A rotating quantum dot: 7 electrons (5 up, 2 down) with angular momentum 12 at coupling 1/4

In the 2D continuum and in oscillator units, 7 electrons (5 up, 2 down) have H = Σ (pᵢ² + rᵢ²)/2 + Σ 1/(4rᵢⱼ), with 21 pairs. Bound the lowest energy E with total angular momentum 12.

Final and intermediate bounds are rounded outwards (lower ones down, upper ones up), with their coefficients rounded in the safe direction. Gaps come from the printed bounds.

1. No repulsion. Angular momentum 12 takes at least 12 quanta, so E ≥ 12 + 7 = 19.

2. A tangent. 1/r is convex in r², so 1/r ≥ 3/(2d) − r²/(2d³) for any d > 0, which leaves a solvable oscillator. The sum of rᵢⱼ² is the particle number times the sum of squared distances from the centre of mass, so only the relative modes soften, to a frequency Ω. Here Ω² = 1 − 1.75/d³ and the constant is 7.875/d. The 12 quanta cost 1 each in the centre of mass and Ω < 1 otherwise, so with zero-point motion the oscillators give at least 1 + 18Ω. At and near the optimized d:
d = 2.3: Ω = √(1 − 1.75/2.3³) ≥ 0.9252 and E ≥ 1 + 18·0.9252 + 7.875/2.3 ≥ 21.077
d = 2.5: Ω = √(1 − 1.75/2.5³) ≥ 0.9423 and E ≥ 1 + 18·0.9423 + 7.875/2.5 ≥ 21.111
d = 3.2: Ω = √(1 − 1.75/3.2³) ≥ 0.9729 and E ≥ 1 + 18·0.9729 + 7.875/3.2 ≥ 20.973

3. A determinant. Fill the unit oscillator's orbitals, labelled by right and left circular quanta: (0,0) (1,0) (2,0) (3,0) (4,0) for spin up; (0,0) (2,0) for spin down. The pair distribution follows from the form factors ⟨a|e^(ik·r)|b⟩, quoted without e^(−x/2), where x = k²/2. Each mode contributes the Laguerre polynomial Lₙ(y) on the diagonal, and the squared modulus (m!/n!)y^(n−m)[Lₘ^(n−m)(y)]² between m < n quanta, with y = x/2. The squared form factors between different orbitals are x/2 for (0,0)(1,0); x²/8 for (0,0)(2,0); x³/48 for (0,0)(3,0); x⁴/384 for (0,0)(4,0); x − x²/2 + x³/16 for (1,0)(2,0); 3x²/8 − x³/8 + x⁴/96 for (1,0)(3,0); x³/12 − x⁴/48 + x⁵/768 for (1,0)(4,0); 3x/2 − 3x²/2 + x³/2 − x⁴/16 + x⁵/384 for (2,0)(3,0); 3x²/4 − x³/2 + 11x⁴/96 − x⁵/96 + x⁶/3072 for (2,0)(4,0); 2x − 3x² + 13x³/8 − 19x⁴/48 + 3x⁵/64 − x⁶/384 + x⁷/18432 for (3,0)(4,0).
The diagonal form factors sum to 7 − 6x + 11x²/8 − 5x³/48 + x⁴/384, whose square is 49 − 84x + 221x²/4 − 431x³/24 + 305x⁴/96 − 61x⁵/192 + 83x⁶/4608 − 5x⁷/9216 + x⁸/147456.
Exchange removes the sum of all squared moduli, 5 + 5x²/2 − 5x³/4 + 5x⁴/12 − 9x⁵/128 + 31x⁶/4608 − x⁷/3072 + x⁸/147456 (spin up) and 2 − 2x + 3x²/2 − x³/4 + x⁴/64 (spin down).
Halving the rest, Σ⟨e^(ik·rᵢⱼ)⟩ = (21 − 41x + 205x²/8 − 395x³/48 + 527x⁴/384 − 95x⁵/768 + 13x⁶/2304 − x⁷/9216)e^(−x). By Fourier transformation, xʲe^(−x) adds to ⟨rˢ⟩ the Gaussian's value times (−s/2)(1 − s/2)…(j − 1 − s/2).
In Σ⟨1/rᵢⱼ⟩ the powers of x count as 1, 1/2, 3/4, 15/8, … times √(π/2), which gives (21 − 41/2 + 615/32 − 1975/128 + 18445/2048 − 29925/8192 + 15015/16384 − 15015/131072)·√(π/2) ≤ 13.091.
Its centre of mass isn't in the ground state, so the determinant is kept whole, with the oscillator energy 19, half of it kinetic.

4. The upper bound. Stretching that state by t gives ⟨H⟩ ≤ 19/(2t²) + 19t²/2 + 3.2728/t. At t = 1.04, E ≤ 22.206.

Result: 21.111 ≤ E ≤ 22.206. The gap is 34.2% of the trial energy's rise above step 1, 3.206.

The single tangent and the same determinant at other couplings, with gaps relative to the upper bound's rise above 19:
Coupling 0.05: 19.4273 ≤ 1 + 18·√(1 − 0.35/2.46³) + 1.575/2.46 ≤ E ≤ (19/2)(1.01² + 1/1.01²) + 0.65455/1.01 ≤ 19.6519, a gap of 34.5%
Coupling 0.15: 20.2746 ≤ 1 + 18·√(1 − 1.05/2.5³) + 4.725/2.5 ≤ E ≤ (19/2)(1.026² + 1/1.026²) + 1.96365/1.026 ≤ 20.9390, a gap of 34.3%
Coupling 0.375: 22.1462 ≤ 1 + 18·√(1 − 2.625/2.56³) + 11.8125/2.56 ≤ E ≤ (19/2)(1.06² + 1/1.06²) + 4.909125/1.06 ≤ 23.7605, a gap of 33.9%
Coupling 0.625: 24.171 ≤ 1 + 18·√(1 − 4.375/2.6³) + 19.6875/2.6 ≤ E ≤ (19/2)(1.1² + 1/1.1²) + 8.181875/1.1 ≤ 26.785, a gap of 33.6%
Coupling 1.25: 29.021 ≤ 1 + 18·√(1 − 8.75/2.8³) + 39.375/2.8 ≤ E ≤ (19/2)(1.2² + 1/1.2²) + 16.36375/1.2 ≤ 33.914, a gap of 32.8%

Second case. 7 electrons (4 up, 3 down) have H = Σ (pᵢ² + rᵢ²)/2 + Σ 1/(4rᵢⱼ), with 21 pairs.

1. No repulsion. As in the last case.

2. A tangent. As in the last case.

3. A determinant. Fill the unit oscillator's orbitals, labelled by right and left circular quanta: (0,0) (1,0) (2,0) (3,0) for spin up; (1,0) (2,0) (3,0) for spin down. The squared form factors between different orbitals are x/2 for (0,0)(1,0); x²/8 for (0,0)(2,0); x³/48 for (0,0)(3,0); x − x²/2 + x³/16 for (1,0)(2,0); 3x²/8 − x³/8 + x⁴/96 for (1,0)(3,0); 3x/2 − 3x²/2 + x³/2 − x⁴/16 + x⁵/384 for (2,0)(3,0).
The diagonal form factors sum to 7 − 6x + x² − x³/24, whose square is 49 − 84x + 50x² − 151x³/12 + 3x⁴/2 − x⁵/12 + x⁶/576.
Exchange removes the sum of all squared moduli, 4 + 3x²/2 − x³/2 + 11x⁴/96 − x⁵/96 + x⁶/2304 (spin up) and 3 − x + 5x²/4 − 13x³/24 + 11x⁴/96 − x⁵/96 + x⁶/2304 (spin down).
Halving the rest, Σ⟨e^(ik·rᵢⱼ)⟩ = (21 − 83x/2 + 189x²/8 − 277x³/48 + 61x⁴/96 − x⁵/32 + x⁶/2304)e^(−x).
In Σ⟨1/rᵢⱼ⟩ the powers of x count as 1, 1/2, 3/4, 15/8, … times √(π/2), which gives (21 − 83/4 + 567/32 − 1385/128 + 2135/512 − 945/1024 + 1155/16384)·√(π/2) ≤ 13.118.
Its centre of mass isn't in the ground state, so the determinant is kept whole, with the oscillator energy 19, half of it kinetic.

4. The upper bound. Stretching that state by t gives ⟨H⟩ ≤ 19/(2t²) + 19t²/2 + 3.2795/t. At t = 1.04, E ≤ 22.212.

Result: 21.111 ≤ E ≤ 22.212. The gap is 34.3% of the trial energy's rise above step 1, 3.212.

The single tangent and the same determinant at other couplings, with gaps relative to the upper bound's rise above 19:
Coupling 0.05: 19.4273 ≤ 1 + 18·√(1 − 0.35/2.46³) + 1.575/2.46 ≤ E ≤ (19/2)(1.01² + 1/1.01²) + 0.6559/1.01 ≤ 19.6532, a gap of 34.6%
Coupling 0.15: 20.2746 ≤ 1 + 18·√(1 − 1.05/2.5³) + 4.725/2.5 ≤ E ≤ (19/2)(1.026² + 1/1.026²) + 1.9677/1.026 ≤ 20.9429, a gap of 34.4%
Coupling 0.375: 22.1462 ≤ 1 + 18·√(1 − 2.625/2.56³) + 11.8125/2.56 ≤ E ≤ (19/2)(1.06² + 1/1.06²) + 4.91925/1.06 ≤ 23.7700, a gap of 34.0%
Coupling 0.625: 24.171 ≤ 1 + 18·√(1 − 4.375/2.6³) + 19.6875/2.6 ≤ E ≤ (19/2)(1.1² + 1/1.1²) + 8.19875/1.1 ≤ 26.800, a gap of 33.7%
Coupling 1.25: 29.021 ≤ 1 + 18·√(1 − 8.75/2.8³) + 39.375/2.8 ≤ E ≤ (19/2)(1.2² + 1/1.2²) + 16.3975/1.2 ≤ 33.942, a gap of 32.9%

Those upper bounds use this case's own determinant. H doesn't involve spin, so every level of the more polarized first case also occurs here, and its upper bounds carry over. At coupling 1/4 that improves 22.212 to E ≤ 22.206.